Raising a lower bound for paired electrons, a few operators at a time: 10 electrons in 8 orbitals of the anion NC(O)=C[O-]

The anion C₂H₄NO₂⁻ (SMILES NC(O)=C[O-], with its heavy atoms numbered from the left). Bond lengths in Å: C2–O3 1.44; C2–C4 1.35. We keep 10 electrons in 8 localized RHF/6-31G orbitals, and freeze the other 30. Filled in the mean field: 1 = σ(C2–O3), 2 = σ(C2–C4), 3 = sp(O5), 4 = p(O5), 5 = π(C2–C4). Empty: 6 = π*(C2–C4), 7 = σ*(C2–O3), 8 = σ*(C2–C4).

We keep only the states in which every orbital is empty or holds a pair (seniority zero), so that each orbital is a pseudospin. Let b_p remove the pair from orbital p, and n_p = b_p†b_p. Operators on different orbitals commute, b_p b_p = 0 and b_p b_p† = 1 − n_p. Then H = Σ ε_p n_p + Σ_(p<q) [V_pq n_p n_q + K_pq (b_p†b_q + b_q†b_p)], where ε is the energy of a pair, V the repulsion of two pairs and K the exchange integral. It is defined by these rounded values, in millihartree, and any others are zero.
ε1 = −6815, ε2 = −7851, ε3 = −7224, ε4 = −6675, ε5 = −6271, ε6 = −5934, ε7 = −5236, ε8 = −5411
V12 = 1525, V13 = 778, V14 = 860, V15 = 1478, V16 = 1330, V17 = 2346, V18 = 1535, V23 = 1033, V24 = 1219, V25 = 1954, V26 = 1944, V27 = 1774, V28 = 2427, V34 = 2444, V35 = 931, V36 = 1300, V37 = 784, V38 = 1099, V45 = 1076, V46 = 1356, V47 = 886, V48 = 1280, V56 = 1522, V57 = 1650, V58 = 1945, V67 = 1471, V68 = 1944, V78 = 1777
K12 = 10, K14 = 1, K15 = 14, K16 = 9, K17 = 176, K18 = 13, K23 = 1, K24 = 2, K25 = 68, K26 = 24, K27 = 27, K28 = 145, K34 = 101, K35 = 1, K36 = 21, K38 = 5, K45 = 13, K46 = 74, K47 = 1, K48 = 4, K56 = 120, K57 = 20, K58 = 28, K67 = 16, K68 = 37, K78 = 29

E₀ is the lowest energy of this H for 5 pairs. Leaving out states can only raise the energy, so a lower bound for this H is not one for the whole active space. ⟨H⟩ is linear in the moments, the expectation values of normal-ordered products. As H is real, we can take the state to be real, so that a product and its adjoint have the same moment. Minimizing ⟨H⟩ over all values of the moments that meet a chosen set of necessary conditions is a semidefinite program, and gives a lower bound (the moment or sum-of-squares hierarchy, or bootstrap).

The conditions that we impose are:
- Products of occupations have the moments of some probability distribution over determinants with 5 pairs. Any other moment has the box bounds ±0.5.
- The square O†O has ⟨O†O⟩ ≥ 0 for every real combination O of the operators in a chosen basis, so that their moment matrix ⟨A†B⟩ is positive semidefinite. The basis can hold products of b, b† and n on up to two orbitals. The matrix has a block for each change in the number of pairs: b (with nb), b† (with nb†), b†b (with 1, n and nn), bb and b†b†. A moment enters the program when it first appears in H or in a condition, so a larger basis can bring new unknowns. So we test a candidate on the known part of its matrix, leaving out the operators whose products with it are new moments.

This H is small enough to diagonalize, so we do that first. To make a trial state, we take the main kets of the exact lowest state, and optimize and round their amplitudes. This trial state, which we don't normalize, gives an upper bound. Its kets list the orbitals that hold a pair.
ψ = 500|1 2 3 4 5⟩ − 70|1 2 3 4 6⟩ − 43|2 3 4 5 7⟩ − 28|1 2 3 5 6⟩ − 28|1 3 4 5 8⟩ − 6|1 2 3 4 7⟩ + 6|2 3 4 6 7⟩ − 5|1 3 4 5 7⟩ − 5|1 2 3 4 8⟩ − 4|1 3 4 5 6⟩ + 4|1 3 4 6 8⟩ − 3|1 2 4 5 6⟩ + 2|2 3 5 6 7⟩ + 2|3 4 5 7 8⟩
Its energy is U ≈ −21583.109, and its correlation energy, counted from its first ket, is 45. The orbitals hold 1.99, 1.99, 2.00, 1.99, 1.96, 0.04, 0.02 and 0.01 electrons. By the gap we mean U minus the lower bound, and by a gain or loss a rise or fall of the lower bound. We also use E₀ to judge our progress and decide when to stop.

We start with these operators in the basis:
Block b†: b1†, b2†, b3†, b4†, b5†, b6†, b7†, b8†
The bound is then −21657.5.

At each step we look for single operators or small groups that would rule out the current minimizer, and shortlist them, mainly by cheap estimates that use ψ. We try each candidate by solving again, and keep the one that raises the bound most per operator. Those that we show or work through are picked afterwards: the winner, and a sample that favours large gains and violations. Choices are made before rounding, and ties or very near ties are broken arbitrarily. Gains, losses and computed bounds follow from the rounded gaps, so a very small gain or loss shows as zero. Moments, matrix entries, weights and other diagnostics are each rounded from unrounded values, so they can disagree in the last digits, or show as zero when small. Numbers are computed in floating point unless they are called proved. Proved bounds are rounded outwards, and the windows between them come from the printed numbers, as do percentages. By the minimizer we mean the optimal moments, taken near their analytic centre if they aren't unique.

The dual solution is a certificate: it writes ⟨H⟩ as the bound plus nonnegative terms, such as weighted squares. A term's slack is its value in ψ, so the slacks add up to the gap and show where the bound, or ψ, falls short. In a tight certificate, an operator's square can therefore have a large weight only if the operator nearly annihilates ψ. A certificate's split into squares isn't unique, so squares that we quote in different places can come from different splits.

Step 1. The gap is 74.4. We try 22 candidates, and show 9.
Terms with most slack, taking at most one from each block: the square of b2† + 0.66 b8† + 0.63 b6† + 0.61 b7† + … with weight 37 has 38; 38(0.5 + ⟨b6†b8⟩) has 19.
(a) The minimizer has ⟨b6†b8⟩ = −0.5 (0.00 in ψ; coefficient 74 in ⟨H⟩, counting every term with this moment), ⟨n8⟩ = 0 and ⟨n6n8⟩ = 0. For O = n8b6† + 0.4 b8†,
⟨O†O⟩ = [⟨n8⟩ − ⟨n6n8⟩] + 0.16[1 − ⟨n8⟩] + 0.8⟨b6†b8⟩ = 0.00 + 0.16 − 0.40 = −0.24, against 0.16 in ψ.
Adding n8b6† would bring in 6 new moments, and constrain ⟨b6†b8⟩, whose box-bound term has slack 19. It gains 30.1.
(b) The minimizer has ⟨b7†b8⟩ = −0.5 (0.00 in ψ; coefficient 58 in ⟨H⟩), ⟨b6†b7⟩ = −0.49 (0.00 in ψ; coefficient 32 in ⟨H⟩), ⟨n6⟩ = 0.02 and ⟨n7⟩ = 0.01. For O = b6 + b7 + b8,
⟨O†O⟩ = ⟨n6⟩ + ⟨n7⟩ + ⟨n8⟩ + 2⟨b6†b7⟩ + 2⟨b6†b8⟩ + 2⟨b7†b8⟩ = 0.02 + 0.01 + 0.00 − 0.98 − 1.00 − 1.00 = −2.95, against 0.04 in ψ.
Adding b6, b7 and b8 would constrain ⟨b6†b8⟩ and ⟨b7†b8⟩, whose box-bound terms have slack 19 + 13 = 32. They gain 68.1.
(c) For O = b6 + b8,
⟨O†O⟩ = ⟨n6⟩ + ⟨n8⟩ + 2⟨b6†b8⟩ = 0.02 + 0.00 − 1.00 = −0.98, against 0.03 in ψ.
Adding b6 and b8 would constrain ⟨b6†b8⟩, whose box-bound term has slack 19. They gain 31.1.
Gains from other candidates: n6 and b6†b8 → 31.1; b8†b6 and n8 → 31.1; n6b7† → 8.5; n6b8† → 20.5; n7b8† → 20.2; n7b8† and n8b7† → 24.7.
We keep n8b6†.

Step 2. The gap is 44.3. We try 22 candidates, and show 8.
(a) The minimizer has ⟨b7†b8⟩ = −0.5 (0.00 in ψ; coefficient 58 in ⟨H⟩), ⟨n8⟩ = 0.00 and ⟨n7n8⟩ = 0. For O = n8b7† + 0.4 b8†,
⟨O†O⟩ = [⟨n8⟩ − ⟨n7n8⟩] + 0.16[1 − ⟨n8⟩] + 0.8⟨b7†b8⟩ = 0.00 + 0.16 − 0.40 = −0.24, against 0.16 in ψ.
Adding n8b7† would bring in 5 new moments, and constrain ⟨b7†b8⟩, whose box-bound term has slack 25.1. It gains 22.7.
(b) The minimizer has ⟨n7⟩ = 0.01. For O = n7b8† + 0.4 b7†,
⟨O†O⟩ = [⟨n7⟩ − ⟨n7n8⟩] + 0.16[1 − ⟨n7⟩] + 0.8⟨b7†b8⟩ = 0.01 + 0.16 − 0.40 = −0.23, against 0.17 in ψ.
Adding n7b8† would bring in 6 new moments, and constrain ⟨b7†b8⟩, whose box-bound term has slack 25.1. It gains 21.2.
(c) For O = n7 + b7†b8,
⟨O†O⟩ = ⟨n7⟩ + [⟨n8⟩ − ⟨n7n8⟩] + 2⟨b7†b8⟩ = 0.01 + 0.00 − 1.00 = −0.99, against 0.01 in ψ.
Adding n7 and b7†b8 would constrain ⟨b7†b8⟩, whose box-bound term has slack 25.1. They gain 24.9.
Gains from other candidates: b8†b6, b8†b7 and n8 → 37.8; b8†b7 and n8 → 24.9; b6, b7 and b8 → 38.0; b7 and b8 → 24.9; n7b8† and n8b7† → 24.9.
We keep n8b7†.

Step 3. The gap is 21.62. We try 21 candidates, and show 9.
Terms with most slack: 25(0.5 + ⟨b6†b7⟩) has 12; the square of b2† + 0.8 n8b6† + 0.59 n8b7† + 0.32 b5† + … with weight 356 has 7.
(a) The minimizer has ⟨b6†b7⟩ = −0.5 (0.00 in ψ; coefficient 32 in ⟨H⟩), ⟨n7⟩ = 0.01 and ⟨n6n7⟩ = 0.01. For O = n7b6† + 0.4 b7†,
⟨O†O⟩ = [⟨n7⟩ − ⟨n6n7⟩] + 0.16[1 − ⟨n7⟩] + 0.8⟨b6†b7⟩ = 0.00 + 0.16 − 0.40 = −0.24, against 0.17 in ψ.
Adding n7b6† would bring in 6 new moments, and constrain ⟨b6†b7⟩, whose box-bound term has slack 12.4. It gains 11.71.
(b) The minimizer has ⟨n6⟩ = 0.02. For O = n6b7† + 0.4 b6†,
⟨O†O⟩ = [⟨n6⟩ − ⟨n6n7⟩] + 0.16[1 − ⟨n6⟩] + 0.8⟨b6†b7⟩ = 0.01 + 0.16 − 0.40 = −0.23, against 0.18 in ψ.
Adding n6b7† would bring in 6 new moments, and constrain ⟨b6†b7⟩, whose box-bound term has slack 12.4. It gains 9.43.
(c) For O = n6 + b6†b7,
⟨O†O⟩ = ⟨n6⟩ + [⟨n7⟩ − ⟨n6n7⟩] + 2⟨b6†b7⟩ = 0.02 + 0.00 − 1.00 = −0.98, against 0.03 in ψ.
Adding n6 and b6†b7 would constrain ⟨b6†b7⟩, whose box-bound term has slack 12.4. They gain 12.22.
Gains from other candidates: the constant, b7†b6 and n7 → 12.01; b7†b6 and n7 → 12.01; b6 and b7 → 11.96; n6b7† and n7b6† → 12.84; n6b8† → 2.46; n7b8† → 2.23.
We keep n7b6†.

If a square averages to −v at the minimizer, forcing it up to zero should raise the bound by about kv²/2, where k is its stiffness. A new operator often gains more than that, since it allows other squares too. One extra solve gives the stiffness of every square: 1/k = gᵀ(∇²Φ)⁻¹g, where g is the gradient of that average with respect to the independent moments, and Φ = −μ Σ log det is the interior-point solver's barrier, summed over the blocks and scalar inequalities, at the central path's point with μ = gap/200. These estimates can be a poor guide, so we leave them out at steps where box bounds account for much of the gap, and out of a step's table, or its set of worked examples, if that has an estimate far above the gap.

Step 4. The gap is 9.91. We try 23 candidates, and show 8.
Terms with most slack: the square of b2† + 0.95 n8b6† + 0.73 n8b7† + 0.34 b5† + … with weight 321 has 6.0.
The off-diagonal moments that lower the minimizer's energy most, relative to ψ, are ⟨b2†b8⟩ = −0.082 (−0.056 in ψ; coefficient 290 in ⟨H⟩), ⟨b6†b8⟩ = −0.05 (0.00 in ψ; coefficient 74 in ⟨H⟩) and ⟨b7†b8⟩ = −0.05 (0.00 in ψ; coefficient 58 in ⟨H⟩).
The minimizer has ⟨b6†b7⟩ = −0.08 (0.00 in ψ; coefficient 32 in ⟨H⟩), ⟨b7†b8⟩ = −0.05 (0.00 in ψ; coefficient 58 in ⟨H⟩), ⟨b6†b8⟩ = −0.05 (0.00 in ψ; coefficient 74 in ⟨H⟩), ⟨n6⟩ = 0.03, ⟨n7⟩ = 0.01 and ⟨n8⟩ = 0.00. For O = b7 + 0.9 b6 + 0.9 b8,
⟨O†O⟩ = ⟨n7⟩ + 0.81⟨n6⟩ + 0.81⟨n8⟩ + 1.8⟨b6†b7⟩ + 1.8⟨b7†b8⟩ + 1.62⟨b6†b8⟩ = 0.01 + 0.02 + 0.00 − 0.14 − 0.09 − 0.08 = −0.28, against 0.035 in ψ.
Adding b6, b7 and b8 would give the enlarged matrix the lowest eigenvalue −0.10, whose eigenvector's square has stiffness 1300, which suggests a gain of 6.5. They gain 3.67.
Other candidates:
add | lowest eigenvector of the enlarged matrix | eigenvalue −v | eigenvector's square in ψ | k | kv²/2 | gain
b8†b6, b8†b7 | 0.7 b8†b7 + 0.7 b8†b6 | −0.063 | 0.016 | 1100 | 2.2 | 0.93
b8†b6, b8†b7, n8 | 0.6 b8†b7 + 0.6 b8†b6 + 0.5 n8 | −0.10 | 0.014 | 1200 | 6.0 | 3.67
b6, b7 | 0.7 b7 + 0.7 b6 | −0.062 | 0.016 | 1100 | 2.1 | 0.88
n6b1† | 0.8 n6b1† − 0.6 n7b6† + 0.3 b1† + … | −0.0054 | 0.0034 | 37000 | 0.54 | 0.35
n6b7† | 0.7 n7b6† + 0.7 n6b7† + 0.05 b6† + 0.04 b7† + … | −0.065 | 0.021 | 950 | 2.0 | 1.13
n6b8† | 0.8 n8b6† + 0.6 n6b8† + 0.2 n7b6† + 0.03 b6† + … | −0.038 | 0.015 | 2000 | 1.4 | 1.64
n7b8† | 0.7 n7b8† + 0.6 n8b7† + 0.3 n7b6† + 0.2 n8b6† + … | −0.048 | 0.011 | 1200 | 1.4 | 1.37
We keep n6b8†.

Step 5. The gap is 8.27. We try 26 candidates, and show 8.
(a) The minimizer has ⟨b2†b8⟩ = −0.083 (−0.056 in ψ; coefficient 290 in ⟨H⟩), ⟨n8⟩ = 0.0012 (0.0032 in ψ) and ⟨n2n8⟩ = 0. For O = n8b2† + 0.1 b8†,
⟨O†O⟩ = [⟨n8⟩ − ⟨n2n8⟩] + 0.01[1 − ⟨n8⟩] + 0.2⟨b2†b8⟩ = 0.0012 + 0.0100 − 0.0166 = −0.0054, against 0.0020 in ψ.
Adding n8b2† would bring in 5 new moments, and give eigenvalue −0.0091 and stiffness 33000, so we expect 1.4. It gains 1.37.
(b) The minimizer has ⟨b6†b7⟩ = −0.09 (0.00 in ψ; coefficient 32 in ⟨H⟩), ⟨n6⟩ = 0.03 and ⟨n7⟩ = 0.01. For O = b7 + 0.9 b6,
⟨O†O⟩ = ⟨n7⟩ + 0.81⟨n6⟩ + 1.8⟨b6†b7⟩ = 0.010 + 0.024 − 0.162 = −0.128, against 0.029 in ψ.
Adding b6 and b7 would give eigenvalue −0.073 and stiffness 1300, so we expect 3.5. They gain 1.06.
(c) The minimizer has ⟨n6n7⟩ = 0. For O = n7b6† + 0.9 n6b7†,
⟨O†O⟩ = [⟨n7⟩ − ⟨n6n7⟩] + 0.81[⟨n6⟩ − ⟨n6n7⟩] + 1.8⟨b6†b7⟩ = 0.010 + 0.024 − 0.162 = −0.128, against 0.028 in ψ.
Adding n6b7† would bring in 5 new moments, and give eigenvalue −0.078 and stiffness 1300, so we expect 4.0. It gains 1.35.
Gains from other candidates: n6 and b6†b7 → 1.32; b6, b7 and b8 → 2.03; n1b6† → 1.16; n6b2† → 1.32; n8b5† → 0.04.
We keep n8b2†. To see why n8b2† and b8† go together, note that n8b2†|1 3 4 5 8⟩ = b8†|1 2 3 4 5⟩. These kets have amplitudes −28 and 500 in ψ, so they cancel in n8b2† + 0.056 b8†. Its square averages to 0.000012 in ψ, against 0.0031 for n8b2† alone. The new certificate has n8b2† in the square of n8b2† − 0.44 b2† + 0.04 b8† + …, with weight 3820, and its cross terms with n8b2† supply all of the coefficient 290 of ⟨b2†b8⟩ in ⟨H⟩.

Step 6. The gap is 6.90. We try 24 candidates, and show 9.
(a) The minimizer has ⟨n7b1†b6⟩ = 0.0082 (0.000 in ψ; coefficient 0 in ⟨H⟩), ⟨n1⟩ = 0.9918, ⟨n6⟩ = 0.024, ⟨n7⟩ = 0.0082, ⟨n1n6⟩ = 0.0236, ⟨n1n7⟩ = 0, ⟨n6n7⟩ = 0 and ⟨n1n6n7⟩ = 0. For O = n7b6† − 0.7 b1† − 0.6 b6† + 0.6 n1b6†,
⟨O†O⟩ = [⟨n7⟩ − ⟨n6n7⟩] + 0.49[1 − ⟨n1⟩] + 0.36[1 − ⟨n6⟩] + 0.36[⟨n1⟩ − ⟨n1n6⟩] − 1.4⟨n7b1†b6⟩ − 1.2[⟨n7⟩ − ⟨n6n7⟩] + 1.2[⟨n1n7⟩ − ⟨n1n6n7⟩] − 0.72[⟨n1⟩ − ⟨n1n6⟩] = 0.7121 (diagonal) − 0.7184 (cross terms) = −0.0063, against 0.0052 in ψ.
Adding n1b6† would bring in 8 new moments, and give eigenvalue −0.0028 and stiffness 720000, so we expect 2.8. It gains 1.63.
(b) The minimizer has ⟨b7†b8⟩ = −0.065 (0.00 in ψ; coefficient 58 in ⟨H⟩), ⟨n8⟩ = 0.00 and ⟨n7n8⟩ = 0. For O = n7b8† + n8b7†,
⟨O†O⟩ = [⟨n7⟩ − ⟨n7n8⟩] + [⟨n8⟩ − ⟨n7n8⟩] + 2⟨b7†b8⟩ = 0.008 + 0.000 − 0.130 = −0.122, against 0.012 in ψ.
Adding n7b8† would bring in 5 new moments, and give eigenvalue −0.063 and stiffness 4100, so we expect 8.1, except that a gain can't exceed the gap. It gains 2.85.
(c) For O = b7 + b8,
⟨O†O⟩ = ⟨n7⟩ + ⟨n8⟩ + 2⟨b7†b8⟩ = 0.008 + 0.000 − 0.130 = −0.122, against 0.012 in ψ.
Adding b7 and b8 would give eigenvalue −0.059 and stiffness 5000, so we expect 8.7, except that a gain can't exceed the gap. They gain 2.85.
Gains from other candidates: n6, b6†b7 and b6†b8 → 4.65; b6†b7 and b6†b8 → 2.66; n7 and b7†b8 → 2.85; b6, b7 and b8 → 4.86; n7b2† → 1.61; n6b7† → 1.79.
We keep n7b8†. The new certificate has n7b8† in the square of n8b7† + 0.65 n7b8† + 0.31 n7b6† + 0.03 b7†, with weight 38, and its cross terms with n7b8† supply 51 of the coefficient 58 of ⟨b7†b8⟩ in ⟨H⟩.

Step 7. The gap is 4.05. We try 24 candidates, and show 9.
Terms with most slack: the square of n7b6† + 0.67 b1† + 0.5 b5† + 0.46 b2† + … with weight 122 has 2.3.
(a) The minimizer has ⟨b6†b7⟩ = −0.091 (0.00 in ψ; coefficient 32 in ⟨H⟩), ⟨n6⟩ = 0.02, ⟨n7⟩ = 0.01, ⟨n6n8⟩ = 0, ⟨n7n8⟩ = 0 and ⟨n8b6†b7⟩ = 0. For O = b8†b7 + 0.9 b8†b6,
⟨O†O⟩ = [⟨n7⟩ − ⟨n7n8⟩] + 0.81[⟨n6⟩ − ⟨n6n8⟩] + 1.8[⟨b6†b7⟩ − ⟨n8b6†b7⟩] = 0.010 + 0.016 − 0.164 = −0.138, against 0.029 in ψ.
Adding b8†b6 and b8†b7 would give eigenvalue −0.076 and stiffness 3000, so we expect 8.7, except that a gain can't exceed the gap. They gain 1.66.
(b) The minimizer has ⟨n6n7⟩ = 0. For O = n7b6† + 0.9 n6b7†,
⟨O†O⟩ = [⟨n7⟩ − ⟨n6n7⟩] + 0.81[⟨n6⟩ − ⟨n6n7⟩] + 1.8⟨b6†b7⟩ = 0.010 + 0.016 − 0.164 = −0.138, against 0.028 in ψ.
Adding n6b7† would bring in 6 new moments, and give eigenvalue −0.081 and stiffness 2400, so we expect 7.9, except that a gain can't exceed the gap. It gains 1.82.
Gains from other candidates: n6 and b6†b7 → 1.80; b7†b5, b7†b6 and n7 → 2.04; b6 and b7 → 1.63; n7b1 and n7b6 → 1.70; n1b6† → 1.69; n6b1† → 0.96; b1b7 and b6b7 → 1.70.
We keep n6b7†. The new certificate has n6b7† in the square of n7b6† + 0.84 n8b7† + 0.72 n8b6† + 0.55 n6b7† + …, with weight 22, and its cross terms with n6b7† supply 25 of the coefficient 32 of ⟨b6†b7⟩ in ⟨H⟩.

Step 8. The gap is 2.225. We try 25 candidates, and show 8.
Terms with most slack: the square of b5† + 0.63 n8b6† + 0.63 b1† + 0.45 b4† + … with weight 151 has 0.8.
(a) The minimizer has ⟨b6†b7⟩ = −0.013 (0.002 in ψ; coefficient 32 in ⟨H⟩). For A = b6†b7, B = n6 and C = b6†b1,
⟨A†A⟩ = ⟨n7⟩ − ⟨n6n7⟩ = 0.0073
⟨A†B⟩ = ⟨b6†b7⟩ = −0.013, ⟨B†B⟩ = ⟨n6⟩ = 0.025
⟨A†C⟩ = ⟨b1†b7⟩ − ⟨n6b1†b7⟩ = −0.085, ⟨B†C⟩ = ⟨b1†b6⟩ = 0.00, ⟨C†C⟩ = ⟨n1⟩ − ⟨n1n6⟩ = 0.97
So O = A + 0.4B + 0.1C has ⟨O†O⟩ = −0.0064, against 0.0054 in ψ.
Adding b6†b1, n6 and b6†b7 would give eigenvalue −0.0060 and stiffness 57000, so we expect 1.0. They gain 0.298.
(b) The minimizer has ⟨n6⟩ = 0.0246 (0.0223 in ψ) and ⟨b5†b8⟩ = −0.027 (−0.010 in ψ; coefficient 56 in ⟨H⟩). For A = b5†, B = n6b5†, C = b8† and D = b7†,
⟨A†A⟩ = 1 − ⟨n5⟩ = 0.02098
⟨A†B⟩ = ⟨n6⟩ − ⟨n5n6⟩ = 0.02098, ⟨B†B⟩ = ⟨n6⟩ − ⟨n5n6⟩ = 0.02098
⟨A†C⟩ = ⟨b5†b8⟩ = −0.027, ⟨B†C⟩ = ⟨n6b5†b8⟩ = 0.001, ⟨C†C⟩ = 1 − ⟨n8⟩ = 1.00
⟨A†D⟩ = ⟨b5†b7⟩ = −0.019, ⟨B†D⟩ = ⟨n6b5†b7⟩ = 0.001, ⟨C†D⟩ = ⟨b7†b8⟩ = −0.01, ⟨D†D⟩ = 1 − ⟨n7⟩ = 0.99
So O = A − B + 0.03C + 0.02D has ⟨O†O⟩ = −0.0012, against 0.00049 in ψ.
Adding n6b5† would bring in 7 new moments, and give eigenvalue −0.00076 and stiffness 860000, so we expect 0.25. It gains 0.402.
Gains from other candidates: b7†b5, b7†b6 and b7†b8 → 0.369; b1, b7 and b8 → 0.257; b5, b6 and b8 → 0.389; n8b2 and n8b5 → 0.307; n7b5† → 0.006; b2b8 and b5b8 → 0.307.
We keep n6b5†.

Step 9. The gap is 1.823. We try 23 candidates, and show 10.
add | eigenvector | −v | in ψ | k | kv²/2 | gain
b6†b5, n6, b6†b7 | 0.7 n6 + 0.7 b6†b7 + 0.1 b6†b5 | −0.010 | 0.0050 | 11000 | 0.55 | 0.156
b8†b5, b8†b6, n8 | 0.7 n8 + 0.7 b8†b6 + 0.1 b8†b5 | −0.0077 | 0.0036 | 45000 | 1.3 | 0.425
b5, b6, b8 | 0.7 b8 + 0.7 b6 + 0.1 b5 | −0.0077 | 0.0036 | 33000 | 1.0 | 0.313
n2b6† | 0.6 n8b6† − 0.6 b6† + 0.6 n2b6† − 0.08 n8b2† + … | −0.000024 | 0.000094 | 39000000 | 0.011 | 0.177
n6b2† | 0.8 b2† − 0.5 n6b2† − 0.4 n8b2† − 0.03 n6b8† + … | −0.00011 | 0.000021 | 4600000 | 0.028 | 0.136
n8b3† | 0.9 n8b3† + 0.5 b3† + … | −0.0000067 | 0.0000083 | 9300000 | <0.001 | 0.000
n7b4† | 0.9 n7b4† + 0.5 b4† + 0.03 b6† + 0.03 n7b6† + … | −0.000041 | 0.0000089 | 600000 | 0.001 | 0.004
n8b4† | 0.9 n8b4† + 0.5 b4† + 0.03 b6† + … | −0.000026 | 0.000023 | 66000 | <0.001 | 0.000
n5b6† | n6b5† + 0.1 n5b6† − 0.08 n8b6† + 0.03 b6† + … | −0.0000054 | 0.000032 | 54000000 | 0.001 | 0.004
b2b8, b5b8, b6b8 | 0.8 b2b8 − 0.6 b6b8 − 0.2 b5b8 | −0.00068 | 0.000001 | 430000 | 0.10 | 0.161
We keep n2b6†. Note that n2b6†|1 2 3 4 5⟩ = b6†|1 2 3 4 5⟩. So this ket of ψ is annihilated by n2b6† − b6†. Its square averages to 0.003 in ψ, against 1.0 for n2b6† alone. The new certificate has n2b6† in the square of b2† + 0.58 b6† − 0.58 n8b6† − 0.57 n2b6† + …, with weight 868.

Step 10. The gap is 1.646. We try 26 candidates, and show 7.
(a) The minimizer has ⟨b7†b8⟩ = −0.0052 (0.001 in ψ; coefficient 58 in ⟨H⟩), ⟨n1⟩ = 0.99, ⟨n7⟩ = 0.0081, ⟨n8⟩ = 0.003, ⟨b1†b7⟩ = −0.087 and ⟨b1†b8⟩ = −0.006. For O = b7 + 0.8 b8 + 0.1 b1,
⟨O†O⟩ = ⟨n7⟩ + 0.64⟨n8⟩ + 0.01⟨n1⟩ + 1.6⟨b7†b8⟩ + 0.2⟨b1†b7⟩ + 0.16⟨b1†b8⟩ = 0.0081 + 0.0019 + 0.0099 − 0.0083 − 0.0174 − 0.0010 = −0.0068, against 0.0035 in ψ.
Adding b1, b7 and b8 would give eigenvalue −0.0039 and stiffness 110000, so we expect 0.84. They gain 0.218.
(b) The minimizer has ⟨b6†b8⟩ = −0.009 (0.002 in ψ; coefficient 74 in ⟨H⟩). For A = b2†b8† and B = b2†b6†,
⟨A†A⟩ = 1 − ⟨n2⟩ − ⟨n8⟩ + ⟨n2n8⟩ = 0.000
⟨A†B⟩ = ⟨b6†b8⟩ − ⟨n2b6†b8⟩ = −0.009, ⟨B†B⟩ = 1 − ⟨n2⟩ − ⟨n6⟩ + ⟨n2n6⟩ = 0.003
So O = A + 0.8B has ⟨O†O⟩ = −0.012, against 0.0029 in ψ.
Adding b2†b6† and b2†b8† would give eigenvalue −0.0070 and stiffness 14000, so we expect 0.34. They gain 0.144.
Gains from other candidates: b6†b1, n6 and b6†b7 → 0.250; b7†b1, n7 and b7†b8 → 0.219; b7†b2, n7 and b7†b8 → 0.255; n2b8† → 0.148; b2†b6†, b2†b8† and b6†b8† → 0.332.
We keep n2b8†. Note that n2b8†|1 2 3 4 5⟩ = b8†|1 2 3 4 5⟩. So this ket of ψ is annihilated by n2b8† − b8†. Its square averages to less than 0.001 in ψ, against 1.0 for n2b8† alone. The new certificate has n2b8† in the square of n8b2† + 0.57 n2b8† − 0.51 b8† + 0.09 b2† + …, with weight 89, and its cross terms with n2b8† supply 112 of the coefficient 290 of ⟨b2†b8⟩ in ⟨H⟩.

Step 11. The gap is 1.498. We try 24 candidates, and show 10.
Terms with most slack: the square of n8b2† + 0.56 n8b7† − 0.55 b2† − 0.46 n6b5† + … with weight 132 has 0.54.
(a) The minimizer has ⟨n2b5†b8⟩ = −0.017 (−0.010 in ψ; coefficient 0 in ⟨H⟩) and ⟨n5n8⟩ = 0.00332 (0.00305 in ψ). For A = n8b5† and B = n2b8†,
⟨A†A⟩ = ⟨n8⟩ − ⟨n5n8⟩ = 0.00013
⟨A†B⟩ = ⟨n2b5†b8⟩ = −0.0174, ⟨B†B⟩ = ⟨n2⟩ − ⟨n2n8⟩ = 1.00
So O = A + 0.02B has ⟨O†O⟩ = −0.00017, against 0.00017 in ψ.
Adding n8b5† would bring in 5 new moments, and give eigenvalue −0.00029 and stiffness 100000, so we expect 0.004. It gains 0.011.
(b) The minimizer has ⟨n2b7†b8⟩ = −0.0051 (0.000 in ψ; coefficient 0 in ⟨H⟩), ⟨n2n7⟩ = 0.008 and ⟨n2n8⟩ = 0.0001. For O = b2b8 + 0.5 b2b7,
⟨O†O⟩ = ⟨n2n8⟩ + 0.25⟨n2n7⟩ + ⟨n2b7†b8⟩ = 0.0001 + 0.0020 − 0.0051 = −0.0030, against 0.0021 in ψ.
Adding b2b7 and b2b8 would give eigenvalue −0.0024 and stiffness 190000, so we expect 0.55. They gain 0.148.
(c) The minimizer has ⟨n2n6⟩ = 0.0197 (0.0222 in ψ), ⟨n2⟩ = 0.9964, ⟨n6⟩ = 0.0230, ⟨b2†b8⟩ = −0.057 and ⟨n6b2†b8⟩ = −0.001. For O = b2† − 0.6 n6b2† + 0.06 n2b8†,
⟨O†O⟩ = [1 − ⟨n2⟩] + 0.36[⟨n6⟩ − ⟨n2n6⟩] + 0.0036[⟨n2⟩ − ⟨n2n8⟩] − 1.2[⟨n6⟩ − ⟨n2n6⟩] + 0.12⟨b2†b8⟩ − 0.072⟨n6b2†b8⟩ = 0.0036 + 0.0012 + 0.0036 − 0.0040 − 0.0068 + 0.0001 = −0.0023, against 0.00016 in ψ.
Adding n6b2† would bring in 4 new moments, and give eigenvalue −0.0030 and stiffness 54000, so we expect 0.24. It gains 0.224.
Gains from other candidates: b8†b1, b8†b7 and n8 → 0.215; b1, b7 and n2b8 → 0.222; n2b4† → 0.100; n2b7† → 0.153; n8b4† → 0.099; n7b5† → 0.037; b1†b6† and b6†b7† → 0.037.
We keep n6b2†.

Step 12. The gap is 1.274. We try 21 candidates, and show 8.
Off the diagonal, the energy is lowered most by ⟨b1†b7⟩ = −0.0866 (−0.0852 in ψ; coefficient 352 in ⟨H⟩), ⟨b6†b7⟩ = −0.012 (0.002 in ψ; coefficient 32 in ⟨H⟩), ⟨b5†b8⟩ = −0.017 (−0.010 in ψ; coefficient 56 in ⟨H⟩) and ⟨b7†b8⟩ = −0.005 (0.001 in ψ; coefficient 58 in ⟨H⟩).
add | eigenvector | −v | in ψ | k | kv²/2 | gain
b6†b5, b6†b7, n2n6 | 0.7 n2n6 + 0.7 b6†b7 + 0.1 b6†b5 | −0.0088 | 0.0049 | 7400 | 0.29 | 0.123
b1, b7, b8 | 0.8 b7 + 0.6 b8 + 0.07 b1 | −0.0039 | 0.0020 | 110000 | 0.84 | 0.208
b1, b7, n2b8 | 0.7 n2b8 + 0.7 b7 + 0.06 b1 | −0.0052 | 0.00030 | 88000 | 1.2 | 0.247
n2b7, n2b8 | 0.9 n2b8 + 0.4 n2b7 | −0.0024 | 0.0016 | 210000 | 0.60 | 0.178
n6b1† | 0.8 b1† − 0.5 n6b1† + 0.07 b7† − 0.03 n6b7† + … | −0.00064 | 0.000037 | 12000 | 0.002 | 0.001
n2b7† | 0.7 n8b7† + 0.4 n2b7† − 0.4 b7† + 0.4 n7b8† + … | −0.0013 | 0.0018 | 630000 | 0.53 | 0.186
n8b5† | 0.8 n8b5† + 0.5 b5† + 0.1 n8b6† + 0.1 n6b5† + … | −0.00048 | 0.00017 | 220000 | 0.025 | 0.017
b2b7, b2b8 | 0.9 b2b8 + 0.4 b2b7 | −0.0024 | 0.0016 | 210000 | 0.60 | 0.178
We keep n2b7†. Note that n2b7†|1 2 3 4 5⟩ = b7†|1 2 3 4 5⟩. So this ket of ψ is annihilated by n2b7† − b7†. Its square averages to 0.003 in ψ, against 1.0 for n2b7† alone. The new certificate has n2b7† in the square of n8b7† − 0.81 b7† + 0.81 n2b7† + 0.62 b8† + …, with weight 137.

Step 13. The gap is 1.088. We try 21 candidates, and show 7.
Terms with most slack: the square of n6b2† − 0.96 b2† + 0.59 n8b6† + 0.56 n2b6† + … with weight 400 has 0.53.
add | eigenvector | −v | in ψ | k | kv²/2 | gain
b6†b1, n6, b6†b7 | 0.9 b6†b7 + 0.4 n6 + 0.08 b6†b1 | −0.0057 | 0.0043 | 80000 | 1.3 | 0.226
b6†b1, b6†b7, n2n6 | 0.9 b6†b7 + 0.4 n2n6 + 0.08 b6†b1 | −0.0057 | 0.0043 | 47000 | 0.76 | 0.211
b7†b5, b7†b6, n2n7 | 0.8 b7†b6 + 0.6 n2n7 + 0.1 b7†b5 | −0.0083 | 0.0047 | 6900 | 0.24 | 0.193
n2b5, n2b6, n2b8 | 0.8 n2b8 + 0.6 n2b6 + 0.1 n2b5 | −0.0037 | 0.0011 | 43000 | 0.29 | 0.280
n8b5† | 0.8 n8b5† + 0.5 b5† + 0.2 n6b5† + 0.1 n8b6† + … | −0.00021 | 0.00018 | 180000 | 0.004 | 0.005
b2b5, b2b6, b2b8 | 0.8 b2b8 + 0.6 b2b6 + 0.1 b2b5 | −0.0037 | 0.0011 | 43000 | 0.29 | 0.280
b2†b6†, b2†b8†, b6†b8† | 0.7 b2†b6† + 0.7 b2†b8† + 0.05 b6†b8† | −0.0010 | 0.00010 | 180000 | 0.090 | 0.051
We keep n2b5, n2b6 and n2b8.

Step 14. The gap is 0.808. We try 28 candidates, and show 7.
Slack in each block or other part of the certificate, leaving out any that rounds to zero: determinants 0.01, b 0.01, b† 0.79.
Terms with most slack: the square of b2† − 0.59 n6b2† − 0.58 n8b2† + 0.35 b5† + … with weight 300 has 0.39.
(a) The minimizer has ⟨n2b6†b7⟩ = −0.010 (0.002 in ψ; coefficient 0 in ⟨H⟩). For A = b6†b7, B = n2n6 and C = b6†b1,
⟨A†A⟩ = ⟨n7⟩ − ⟨n6n7⟩ = 0.0051
⟨A†B⟩ = ⟨n2b6†b7⟩ = −0.010, ⟨B†B⟩ = ⟨n2n6⟩ = 0.022
⟨A†C⟩ = ⟨b1†b7⟩ − ⟨n6b1†b7⟩ = −0.085, ⟨B†C⟩ = ⟨n2b1†b6⟩ = 0.00, ⟨C†C⟩ = ⟨n1⟩ − ⟨n1n6⟩ = 0.97
So O = A + 0.4B + 0.1C has ⟨O†O⟩ = −0.0067, against 0.0053 in ψ.
Adding b6†b1, b6†b7 and n2n6 would give eigenvalue −0.0061 and stiffness 45000, so we expect 0.84, except that a gain can't exceed the gap. They gain 0.232.
(b) The minimizer has ⟨n2b6†b7⟩ = −0.0104 (0.002 in ψ; coefficient 0 in ⟨H⟩), ⟨n2n5⟩ = 0.98, ⟨n2n6⟩ = 0.022, ⟨n2n7⟩ = 0.008, ⟨n2b5†b6⟩ = −0.136 and ⟨n2b5†b7⟩ = −0.012. For O = n2b6 + 0.8 n2b7 + 0.15 n2b5,
⟨O†O⟩ = ⟨n2n6⟩ + 0.64⟨n2n7⟩ + 0.0225⟨n2n5⟩ + 1.6⟨n2b6†b7⟩ + 0.3⟨n2b5†b6⟩ + 0.24⟨n2b5†b7⟩ = 0.0220 + 0.0051 + 0.0221 − 0.0166 − 0.0408 − 0.0029 = −0.0111, against 0.0078 in ψ.
Adding n2b7 would give eigenvalue −0.0070 and stiffness 1600, so we expect 0.039. It gains 0.117.
Gains from other candidates: b6†b1, n6 and b6†b7 → 0.240; b7†b5, b7†b6 and n2n7 → 0.199; b7 → 0.116; b1b2, b2b7 and b2b8 → 0.085; b2†b6†, b2†b8† and b6†b8† → 0.057.
We keep n2b7.

In tables, O combines the new operators, and perhaps some already in the basis, so that its square has a negative average at the minimizer.

Steps 15 to 18, showing only what we keep:
step | gap | add | O | ⟨O†O⟩ | in ψ | gain
15 | 0.691 | n6b1† | b1† − 0.6 n6b1† + 0.1 b7† | −0.0055 | 0.00029 | 0.183
16 | 0.508 | b1, b5, b7 | b7 + 0.7 n2b6 + 0.1 b1 + 0.1 b5 | −0.0052 | 0.0020 | 0.153
17 | 0.355 | b6 | b7 + 0.7 b6 − 0.7 n2b6 + 0.1 b1 | −0.0028 | 0.00061 | 0.025
18 | 0.330 | b2, b8 | b7 + b8 + 0.1 b1 + 0.07 b2 | −0.0016 | 0.00071 | 0.138

With 23 operators added, the bound is −21583.301 and the gap is 0.192. We stop here, because little is left to gain in this way.

Gains from completing one block: b†b → 0.070; b → 0.070; b† → 0.053; bb → 0.014; b†b† → 0.031.
Putting every allowed operator into the basis would leave a gap of 0.122.

To see which of the first 17 choices still matter, we take each out of the final basis in turn:
operators | gain when added | loss if removed now
n8b6† | 30.1 | 0.000
n8b7† | 22.7 | 0.000
n7b6† | 11.71 | 0.000
n6b8† | 1.64 | 0.140
n8b2† | 1.37 | 0.005
n7b8† | 2.85 | 0.000
n6b7† | 1.82 | 0.230
n6b5† | 0.402 | 0.001
n2b6† | 0.177 | 0.000
n2b8† | 0.148 | 0.002
n6b2† | 0.224 | 0.172
n2b7† | 0.186 | 0.008
n2b5, n2b6, n2b8 | 0.280 | 0.003
n2b7 | 0.117 | 0.003
n6b1† | 0.183 | 0.221
b1, b5, b7 | 0.153 | 0.294
b6 | 0.025 | 0.118

The sum-of-squares certificate for the conditions that we chose, rounded to rational numbers and verified in exact arithmetic, proves E₀ ≥ −21583.301. These are some of its main squares:
weight | operator | slack
2523 | n8b2† − 0.44 b2† + 0.04 n6b2† + 0.04 n2b8† + … | 0.013
1758 | n6b1† + 0.52 n6b5† − 0.51 b1† + 0.27 n6b2† + … | 0.023
1474 | b2† − 0.08 b1† − 0.07 n6b2† + 0.05 n2b8† + … | 0.021
1253 | b4† + 0.06 b6† + … | 0.027
932 | b1† − 0.24 b5† + 0.08 b7† − 0.03 b6† + … | 0.034
572 | b7 + 0.09 b1 + 0.06 n2b7 + 0.06 b8 + … | 0.011
Note that n8b2†|1 3 4 5 8⟩ = n2b8†|1 2 3 4 5⟩. These kets have amplitudes −28 and 500 in ψ, so they cancel in n8b2† + 0.056 n2b8†. Its square averages to 0.000011 in ψ, against 0.0031 for n8b2† alone.

With the trial state, we have proved −21583.301 ≤ E₀ ≤ −21583.108, a window of 0.193, or 0.43% of ψ's correlation energy. Our earlier diagonalization gave E₀ ≈ −21583.231, so the lower bound is off by 0.070 and the upper by 0.123.